Be³⁺ in a harmonic wire, m = 1, odd in z: finding a lower bound with a short, complete proof

An electron moves at distance r from a charge 4 fixed at the origin, and at distance ρ from the z axis. A harmonic trap centred on the origin has frequency 0 along z and 1.5 across. E is the lowest level with angular momentum 1 about the z axis that is odd in z. In atomic units
  H = −∇²/2 + V, with V = 9ρ²/8 − 4/r.
A large variational calculation gives a computed E, which guides the searches but is not used in the proofs. The task is to prove a lower bound without a basis set, and to find an upper bound.

The configurations are 0 ≤ ρ ≤ r. The lowest state is unique and has no nodes beyond those that its symmetry forces, so it is χ times a function of r and ρ, where χ = (x + iy)z. As ∇²χ = 0, ∇²(χf) = χΔf, where Δf = ∇²f + 2∇χ·∇f/χ. Then
  |∇r|² = 1, |∇ρ|² = 1, ∇r·∇ρ = ρ/r, Δr = 6/r, Δρ = 3/ρ.

The local energy of φ = χ exp(−S) is
  W = Hφ/φ = V + ΔS/2 − |∇S|²/2.
For any state ψ of this form, integration by parts gives ⟨ψ|H − W|ψ⟩ = ∫|∇ψ − ψ∇φ/φ|²/2 ≥ 0, so E ≥ inf W (Barta's inequality). Here S must be finite inside the region. It may have cusps, but no kink across a surface, which would add a delta function to W. To be checked by hand, the proof must be short, so allow at most 15 terms in the numerator of W minus a constant, as one fraction in r and ρ. Limits are for ε → 0⁺. Proved bounds are rounded outwards, the window comes from the printed bounds, and its percentage is rounded up.

A beam search adds simple terms to S one at a time, within that limit, with constants sized from the variational calculation. At each step it keeps up to three forms of S, judged by their gap to the computed E and the length of the numerator, and in all it tries about 90. The steps below retrace the start of the winning form, and show in hindsight that all but the last fall short of the final bound. Each new term is compared with others that are picked afterwards, from those that do clearly worse, or from the best few of those that are too long for the search.

Start with S = αr, for which
  W = (3α − 4)/r − α²/2 + 9ρ²/8.
A search over simple configurations finds a few that bound inf W from above.
  At r = ε, ρ = 0 (at the origin, along the axis), εW tends to C₁ = 3α − 4, which must not be negative.
  At r = 1/ε, ρ = 0 (far away, along the axis), W tends to W₁ = −α²/2.
So inf W ≤ W₁ + C₁/2 = −α²/2 + 3α/2 − 2 = −7/8 − (2α − 3)²/8. Whatever the coefficients, that is at most −0.8.

Some candidates for a term βf, with all the coefficients optimized (computed):
  f | terms in the numerator | best β | inf W
  ρ⁴/(3 + r)⁴ | 34 | no gain (meaning under about 1% of what is left to gain)
  ρ² | 4 | 0.42 | 0.56
  ρ⁴/(3 + r²) | 27 | no gain
  r² | 5 | no gain
  ρ²/(2 + ρ) | 13 | 1.3 | 0.53
Another candidate within the limit, rρ²/(1 + r), does better at this step. But the winning form has f = ρ², for which Δf = 8, so that S = αr + βρ² and
  W = (3α − 4)/r + 4β − α²/2 − 2αβρ²/r + (9 − 16β²)ρ²/8.
A search over simple configurations finds a few that bound inf W from above.
  At r = 1/ε, ρ = 0 (far away, along the axis), W tends to W₁ = 4β − α²/2.
  At r = 1, ρ = 1 (perpendicular to the axis), W is W₂ = −α²/2 − 2αβ − 2β² + 3α + 4β − 23/8.
So inf W ≤ W₁/4 + 3W₂/4 = −α²/2 − 3αβ/2 − 3β²/2 + 9α/4 + 4β − 69/32 = 61/96 − (4α + 6β − 9)²/32 − (6β − 5)²/96. Whatever the coefficients, that is at most 0.64.

Some candidates for a term γf, with all the coefficients optimized (computed):
  f | terms in the numerator | best γ | inf W
  rρ²/(3 + r) | 15 | 0.52 | 0.83
  r² | 6 | no gain
  rρ²/(1 + r²) | 27 | −0.50 | 0.81
  ln(0.5 + ρ) | 11 | 0.055 | 0.59
The winning form has f = rρ²/(3 + r), for which Δf = 8r/(3 + r) + 10ρ²/(r(3 + r)) − 12ρ²/(3 + r)² + 2rρ²/(3 + r)³, so that S = αr + βρ² + γrρ²/(3 + r).
The winning form has one more term, ln(3 + r), which raises inf W to about 0.877 (computed). But no short proof is found beyond this step, so stop here.
This step's optimum has α ≈ 1.54, β ≈ 0.227 and γ ≈ 0.523. To leave room to round the coefficients, aim for E ≥ 0.82. No short proof of that is found, so settle for E ≥ 0.8.

Round the coefficients to fractions one at a time, optimizing the rest again. Repeat with larger denominators, and keep the shortest proof found. With S = 8r/5 + 13ρ²/60 + 8rρ²/(15(3 + r)),
  ∂S/∂r = 8/5 + 8ρ²/(15(3 + r)) − 8rρ²/(15(3 + r)²) = 8(9 + 6r + r² + ρ²)/(5(3 + r)²)
  ∂S/∂ρ = 13ρ/30 + 16rρ/(15(3 + r)) = ρ(13 + 15r)/(10(3 + r))
  ΔS = 48/(5r) + 26/15 + 64r/(15(3 + r)) + 16ρ²/(3r(3 + r)) − 32ρ²/(5(3 + r)²) + 16rρ²/(15(3 + r)³)
Multiply W − 0.8 by D = 200r(3 + r)⁴, which is positive, one part at a time:
  D(V − 0.8) = −64800 − 99360r − 60480r² − 18240r³ + 18225rρ² − 2720r⁴ + 24300r²ρ² − 160r⁵ + 12150r³ρ² + 2700r⁴ρ² + 225r⁵ρ²
  DΔS/2 = 77760 + 117720r + 82080r² + 14400ρ² + 32400r³ + 8640rρ² + 6880r⁴ + 1280r²ρ² + 600r⁵
  D|∇S|²/2 = 256r(9 + 6r + r² + ρ²)² + 32ρ²(13 + 15r)(3 + r)(9 + 6r + r² + ρ²) + rρ²(13 + 15r)²(3 + r)²
    = 20736r + 27648r² + 11232ρ² + 13824r³ + 30321rρ² + 3072r⁴ + 24300r²ρ² + 1248ρ⁴ + 256r⁵ + 9782r³ρ² + 2112rρ⁴ + 2220r⁴ρ² + 480r²ρ⁴ + 225r⁵ρ²
  N = D(W − 0.8) = 12960 − 2376r − 6048r² + 3168ρ² + 336r³ − 3456rρ² + 1088r⁴ + 1280r²ρ² − 1248ρ⁴ + 184r⁵ + 2368r³ρ² − 2112rρ⁴ + 480r⁴ρ² − 480r²ρ⁴
W is lowest near r = 1.7, ρ = 1.7, so try simple squares, including some that are small there, along with factors that can't be negative in any configuration, and choose among them by linear programming:
  N = 10(115 + 2r)(3 − r²)² + 130ρ²(5 − 3r)² + r(3 − 2r)²(41r² + 59ρ²) + 639(2 − r)² + (82 + 87r + 430r² + 1248ρ² + 2112rρ² + 480r²ρ²)(r² − ρ²) + 54 + 131r² + 20r³ρ²
In the final forms, every term is a product of squares and of factors that are nonnegative in the allowed ranges, so W ≥ 0.8 everywhere, and E ≥ 0.8.

For an upper bound, try ψ = χP exp(−S), with S = αr and P a polynomial. With the parameters optimized (computed), a constant polynomial gives 1.232. Add up to three more terms, one at a time, for as long as each closes at least 5% of the gap to the computed E and leaves the working short.
For the first of them, eight candidates are tried. The best, and a few of those that do clearly worse, would give:
  r³: 1.121
  r⁴: 1.155
  r²: 1.121
  r: 1.137
  ρ²: 1.064
Keep ρ².
The other seven are tried for the next term, and are listed in the same way:
  r⁴: 1.043
  r² − ρ²: 1.035
  r: 0.972
  rρ²: 1.012
  r²: 1.035
Keep r.
The other six are tried for the next term, and are listed in the same way:
  r³: 0.972
  r² − ρ²: 0.972
  ρ⁴: 0.966
  rρ²: 0.972
Keep ρ⁴.

Take S = 5r/2 and P = 21 − 33ρ² + 62r + ρ⁴. By the variational principle E ≤ ⟨WP² + |∇P|²/2⟩/⟨P²⟩, where ⟨X⟩ is the mean of X with weight |χ|² exp(−2S). Here
  W = V + ΔS/2 − |∇S|²/2 = 7/(2r) − 25/8 + 9ρ²/8
  P² = 441 + 2604r + 3844r² − 1386ρ² − 4092rρ² + 1131ρ⁴ + 124rρ⁴ − 66ρ⁶ + ρ⁸
  |∇P|²/2 = 1922 − 4092ρ²/r + 2178ρ² + 248ρ⁴/r − 264ρ⁴ + 8ρ⁶
Averaged over directions with weight |χ|², ρ² → 4r²/7, ρ⁴ → 8r⁴/21, ρ⁶ → 64r⁶/231, ρ⁸ → 640r⁸/3003 and ρ¹⁰ → 512r¹⁰/3003. The radial integral has the weight r⁶, with r from 0 to ∞. Every integrand is then a polynomial times an exponential, and ∫rⁿ exp(−kr) = n!/kⁿ⁺¹.
With the exact means, ⟨P²⟩ ≈ 5095 and ⟨WP² + |∇P|²/2⟩ ≈ 4925, which proves E ≤ 0.967.

Together, 0.8 ≤ E ≤ 0.967, a window of 0.167. The continuum for this symmetry starts at 3, so the state is bound, and the window is at most 8.3% of its binding energy.